C⁴⁺ in a plasma of screening length 25/3

In atomic units and in the continuum, two electrons around a fixed nucleus have H = Σ (pᵢ²/2 − 6y(rᵢ)) + Σ y(rᵢⱼ), with y = e^(−0.12r)/r and one pair. Bound the lowest energy E.

Final and intermediate bounds are rounded outwards (lower ones down, upper ones up). Gaps come from the printed bounds.

1. Hulthén's potential. The s levels of Hulthén's −6δ/(e^(δr) − 1) are −(6/k − kδ/2)₊²/2, for k = 1, 2, …. The same formula with k > ℓ bounds the others, as lowering the centrifugal 1/r² to δ²/(4 sinh²(δr/2)) keeps it solvable. With δ = 0.12 that potential lies below −6y, so without repulsion E ≥ −2·5.94²/2 ≥ −35.284.
δ = 0.24 fits better: with x = 0.12r, y exceeds δ/(e^(δr) − 1) by 0.12e^(−x)(1/x − 1/sinh x) ≤ 0.12x·e^(−x)/6 < 0.12/16. That costs at most 0.045 a particle, and E ≥ −2·(5.88²/2 + 0.045) ≥ −34.665.

2. Bazley's projection. That potential's ground state is (e^(−5.88r) − e^(−6.12r))/r, at −17.2872, and everything else lies at least 13.4784 higher. In it
⟨e^(0.12r)⟩ = (1/11.64 − 2/11.88 + 1/12.12)/(1/11.76 − 2/12 + 1/12.24) ≤ 1.031,
⟨r·e^(0.12r)⟩ = (1/11.64² − 2/11.88² + 1/12.12²)/(1/11.76 − 2/12 + 1/12.24) ≤ 0.2604.
As 1/y(r₁₂) ≤ (r₁ + r₂)e^(0.12(r₁ + r₂)), Cauchy–Schwarz makes y(r₁₂) at least 1/(2·1.031·0.2604) ≥ 1.862 times the projector on two such orbitals. With n particles in the orbital, the extra energy is at least 1.862 (n = 2), 13.4784 (n = 1) or 2·13.4784 (n = 0). So E ≥ −34.665 + 1.862 = −32.803.

3. Trial states. In e^(−6r), ⟨y(r)⟩ = 4·6³/12.12² ≥ 5.88177. The distance u = r₁₂ has the density (108u² + 1296u³ + 5184u⁴)e^(−12u), so ⟨y(r₁₂)⟩ = 6³/(2·12.12²) + 2·6⁴/12.12³ + 4·6⁵/12.12⁴ ≤ 3.6326. Hence E ≤ 2·(6²/2 − 6·5.88177) + 3.6326 ≤ −30.948.
In e^(−5.7r), ⟨y(r)⟩ = 4·5.7³/11.52² ≥ 5.58186 and ⟨y(r₁₂)⟩ = 5.7³/(2·11.52²) + 2·5.7⁴/11.52³ + 4·5.7⁵/11.52⁴ ≤ 3.4453. Hence E ≤ 2·(5.7²/2 − 6·5.58186) + 3.4453 ≤ −31.047.

Result: −32.803 ≤ E ≤ −31.047. Relative to the trial state's total binding, 31.047, the gaps are 13.6% (δ = 0.12), 11.7% (δ = 0.24) and 5.7% (Bazley). With one particle fewer the energy is at least −(17.2872 + 0.045) ≥ −17.333, so the last one is bound by at least 13.714.

Second case. Two electrons around a fixed nucleus have H = Σ (pᵢ²/2 − 6y(rᵢ)) + Σ y(rᵢⱼ), with y = e^(−0.3r)/r and one pair.

1. Hulthén's potential. With δ = 0.3 that potential lies below −6y, so without repulsion E ≥ −2·5.85²/2 ≥ −34.223.
δ = 0.6 fits better: with x = 0.3r, y exceeds δ/(e^(δr) − 1) by 0.3e^(−x)(1/x − 1/sinh x) ≤ 0.3x·e^(−x)/6 < 0.3/16. That costs at most 0.1125 a particle, and E ≥ −2·(5.7²/2 + 0.1125) = −32.715.

2. Bazley's projection. That potential's ground state is (e^(−5.7r) − e^(−6.3r))/r, at −16.245, and everything else lies at least 13.365 higher. In it
⟨e^(0.3r)⟩ = (1/11.1 − 2/11.7 + 1/12.3)/(1/11.4 − 2/12 + 1/12.6) ≤ 1.080,
⟨r·e^(0.3r)⟩ = (1/11.1² − 2/11.7² + 1/12.3²)/(1/11.4 − 2/12 + 1/12.6) ≤ 0.2772.
As 1/y(r₁₂) ≤ (r₁ + r₂)e^(0.3(r₁ + r₂)), Cauchy–Schwarz makes y(r₁₂) at least 1/(2·1.080·0.2772) ≥ 1.670 times the projector on two such orbitals. With n particles in the orbital, the extra energy is at least 1.670 (n = 2), 13.365 (n = 1) or 2·13.365 (n = 0). So E ≥ −32.715 + 1.670 = −31.045.

3. Trial states. In e^(−6r), ⟨y(r)⟩ = 4·6³/12.3² ≥ 5.71088. The distance u = r₁₂ has the density (108u² + 1296u³ + 5184u⁴)e^(−12u), so ⟨y(r₁₂)⟩ = 6³/(2·12.3²) + 2·6⁴/12.3³ + 4·6⁵/12.3⁴ ≤ 3.4657. Hence E ≤ 2·(6²/2 − 6·5.71088) + 3.4657 ≤ −29.064.
In e^(−5.7r), ⟨y(r)⟩ = 4·5.7³/11.7² ≥ 5.41143 and ⟨y(r₁₂)⟩ = 5.7³/(2·11.7²) + 2·5.7⁴/11.7³ + 4·5.7⁵/11.7⁴ ≤ 3.2790. Hence E ≤ 2·(5.7²/2 − 6·5.41143) + 3.2790 ≤ −29.168.

Result: −31.045 ≤ E ≤ −29.168. Relative to the trial state's total binding, 29.168, the gaps are 17.3% (δ = 0.3), 12.2% (δ = 0.6) and 6.4% (Bazley). With one particle fewer the energy is at least −(16.245 + 0.1125) ≥ −16.358, so the last one is bound by at least 12.81.

Third case. Two electrons around a fixed nucleus have H = Σ (pᵢ²/2 − 6y(rᵢ)) + Σ y(rᵢⱼ), with y = e^(−0.6r)/r and one pair.

1. Hulthén's potential. With δ = 0.6 that potential lies below −6y, so without repulsion E ≥ −2·5.7²/2 = −32.49.
δ = 1.2 fits better: with x = 0.6r, y exceeds δ/(e^(δr) − 1) by 0.6e^(−x)(1/x − 1/sinh x) ≤ 0.6x·e^(−x)/6 < 0.6/16. That costs at most 0.225 a particle, and E ≥ −2·(5.4²/2 + 0.225) = −29.61.

2. Bazley's projection. That potential's ground state is (e^(−5.4r) − e^(−6.6r))/r, at −14.58, and everything else lies at least 12.96 higher. In it
⟨e^(0.6r)⟩ = (1/10.2 − 2/11.4 + 1/12.6)/(1/10.8 − 2/12 + 1/13.2) ≤ 1.168,
⟨r·e^(0.6r)⟩ = (1/10.2² − 2/11.4² + 1/12.6²)/(1/10.8 − 2/12 + 1/13.2) ≤ 0.3096.
As 1/y(r₁₂) ≤ (r₁ + r₂)e^(0.6(r₁ + r₂)), Cauchy–Schwarz makes y(r₁₂) at least 1/(2·1.168·0.3096) ≥ 1.382 times the projector on two such orbitals. With n particles in the orbital, the extra energy is at least 1.382 (n = 2), 12.96 (n = 1) or 2·12.96 (n = 0). So E ≥ −29.61 + 1.382 = −28.228.

3. Trial states. In e^(−6r), ⟨y(r)⟩ = 4·6³/12.6² ≥ 5.44217. The distance u = r₁₂ has the density (108u² + 1296u³ + 5184u⁴)e^(−12u), so ⟨y(r₁₂)⟩ = 6³/(2·12.6²) + 2·6⁴/12.6³ + 4·6⁵/12.6⁴ ≤ 3.2101. Hence E ≤ 2·(6²/2 − 6·5.44217) + 3.2101 ≤ −26.095.
In e^(−5.6r), ⟨y(r)⟩ = 4·5.6³/11.8² ≥ 5.04498 and ⟨y(r₁₂)⟩ = 5.6³/(2·11.8²) + 2·5.6⁴/11.8³ + 4·5.6⁵/11.8⁴ ≤ 2.9640. Hence E ≤ 2·(5.6²/2 − 6·5.04498) + 2.9640 ≤ −26.215.

Result: −28.228 ≤ E ≤ −26.215. Relative to the trial state's total binding, 26.215, the gaps are 23.9% (δ = 0.6), 13.0% (δ = 1.2) and 7.7% (Bazley). With one particle fewer the energy is at least −(14.58 + 0.225) = −14.805, so the last one is bound by at least 11.41.